Is there a gap in a qutrit chain with the moves 01 ↔ 10 and 11 ↔ 20?

Each site of an infinite chain has the states |0⟩, |1⟩, |2⟩, and H = Σhᵢ, where hᵢ acts on 2 consecutive sites as P₁ + P₂ + P₃, with orthogonal projectors on
P₁: 3|01⟩ − |10⟩
P₂: 3|11⟩ − 2|20⟩
P₃: the span of |12⟩, |21⟩, |22⟩
Bound Δ, the infimum of the positive spectrum over all finite defects and domain walls between zero-energy states.

All bounds are rounded outwards (lower ones down, upper ones up). The percentage width comes from the printed bounds, as does the percentage after “at least”, which is rounded down.

The moves conserve the count N(1) + 2N(2). Up to period 3, the repeating pattern on which no term acts is 0.

Upper bounds. H maps a finite defect in such patterns only to other shapes and positions of it, and any positive level among these is at least Δ (z is the Bloch phase per step, tried at ±1). A search of hundreds of defects for low levels gave these examples:
- …000 1 000… only hops, in steps of 1. On it 10H = 10 − 3z − 3z⁻¹. At z = 1 this is 2/5.
- …000 2 000… reaches more than 1000 shapes. Keeping 3, 10, 40, 200, 1000 of them, always adding the narrowest neighbour (widths up to 3, 10, 40, 200, 1000), and minimizing ⟨H²⟩/⟨H⟩, which ignores zero modes, gives Δ ≤ 0.168, 0.1470, 0.1470, 0.1470, 0.1470, the last at z = 1.

On 3 sites, h₁+h₂ splits the strings on which it acts into connected classes:
001 010 100: [[9,−3,0], [−3,10,−3], [0,−3,1]]/10, eigenvalues 0, 7/10, 13/10
011 020 101 110 200: [[207,−60,−39,0,0], [−60,40,0,0,0], [−39,0,130,−39,0], [0,0,−39,103,−60], [0,0,0,−60,40]]/130, characteristic polynomial x(16900x⁴ − 67600x³ + 88179x² − 41158x + 4408), eigenvalues 0, 0.150, 0.756, 1.24, 1.85
012 102: [[19,−3], [−3,1]]/10, characteristic polynomial 10x² − 20x + 1, eigenvalues (10 − 3√10)/10, (10 + 3√10)/10
021 (and 1 more with this spectrum): 1
111 120 201 210: [[180,−60,−60,0], [−60,170,0,0], [−60,0,157,−39], [0,0,−39,143]]/130, characteristic polynomial (x − 1)(x − 2)(1690x² − 3380x + 1413), eigenvalues 0.595, 1, 1.40, 2
112 202: [[22,−6], [−6,4]]/13, characteristic polynomial 13x² − 26x + 4, eigenvalues (13 − 3√13)/13, (13 + 3√13)/13
121 (and 4 more with this spectrum): 2
211 220: [[22,−6], [−6,17]]/13, eigenvalues 1, 2

A short certificate, checked exactly, is M = 0.15{h₁,h₂} + 0.42{h₂,h₃} + 0.43{h₃,h₄} + 0.4{h₁,h₃} + 0.6{h₂,h₄} + {h₁,h₄} + ΣᵢΣ_P aᵢ(P) Pᵢ ≥ 0, where h = ΣP:
projector | a₁, a₂, a₃, a₄ | 1 − Σa
P₁ | 0.1, 0.33, 0.4, 0.08 | 0.09
P₂ | 0.02, 0.16, 0.37, 0.36 | 0.09
P₃ | 0.1, 0.15, 0.15, 0.51 | 0.09
The anticommutators have total weight 1 at each distance up to 3, as in H², and farther terms commute and have products ≥ 0. So the translates of M add up to at most H² − 0.09H, and Δ ≥ 0.09.

Lower bounds. Let εₘ be the least nonzero level of m consecutive terms with open ends. Terms more than 1 apart commute, so their products are ≥ 0, and ‖h‖ ≤ 1. Squaring the block and adding its translates, as Knabe did, then gives Δ ≥ (mεₘ − 1)/(m − 1), which no length below makes positive. More flexibly, a semidefinite program makes Σᵢⱼhᵢhⱼ/(m − |i − j|) − γΣhᵢ/m + Y⊗1 − 1⊗Y ≥ 0 on the block, where Y acts on the excited states of m − 1 terms, within each class of strings that they connect. Over all translates Y cancels and only distant products are missing, so H² ≥ γH and Δ ≥ γ.
m | largest matrix | εₘ ≥ | in the class of | unknowns in Y | γ | seconds
2 | 5 | 0.0513 | 012 | 5 | fails (≈ −0.43) | 0.01
3 | 12 | 0.00501 | 0012 | 39 | 0.0992 | 0.07
4 | 30 | 0.000544 | 00012 | 243 | 0.1393 | 0.2
5 | 76 | 0.00006 | 000012 | 1538 | 0.1451 | 1
6 | 196 | 0.000006 | 0000012 | – | not run | 0.1

What mattered at m = 5. Each version of that inequality is limited by a worst block state (uncertified), whose products at distance 0, 1, … add up to about the best γ, in units of its energy. With Y = 0 it has <1, 1, 6, 49, 44% of its energy on successive terms, whereas Y forces equal shares.
version | % of its energy in the leading parts of h | products by distance | γ
Y = 0 | P₁: 56, P₃: 44 | 1.000, −1.250, ≈0, ≈0, ≈0 | none
no products beyond distance 1 | P₂: 52, P₃: 26, P₁: 22 | 1.000, −1.058 | none
full | P₁: 59, P₂: 41 | 1.000, −0.856, 0.001, 0.0002, 0.0004 | 0.1451

So 0.1451 ≤ Δ ≤ 0.1470, a width of 1.3% of the upper bound. The level ε₆ ≤ 0.000007, with ≈0, <1, 1, 6, 49, 44% of its energy on successive terms, lies at least 99% below Δ: the ends put it inside the bulk gap.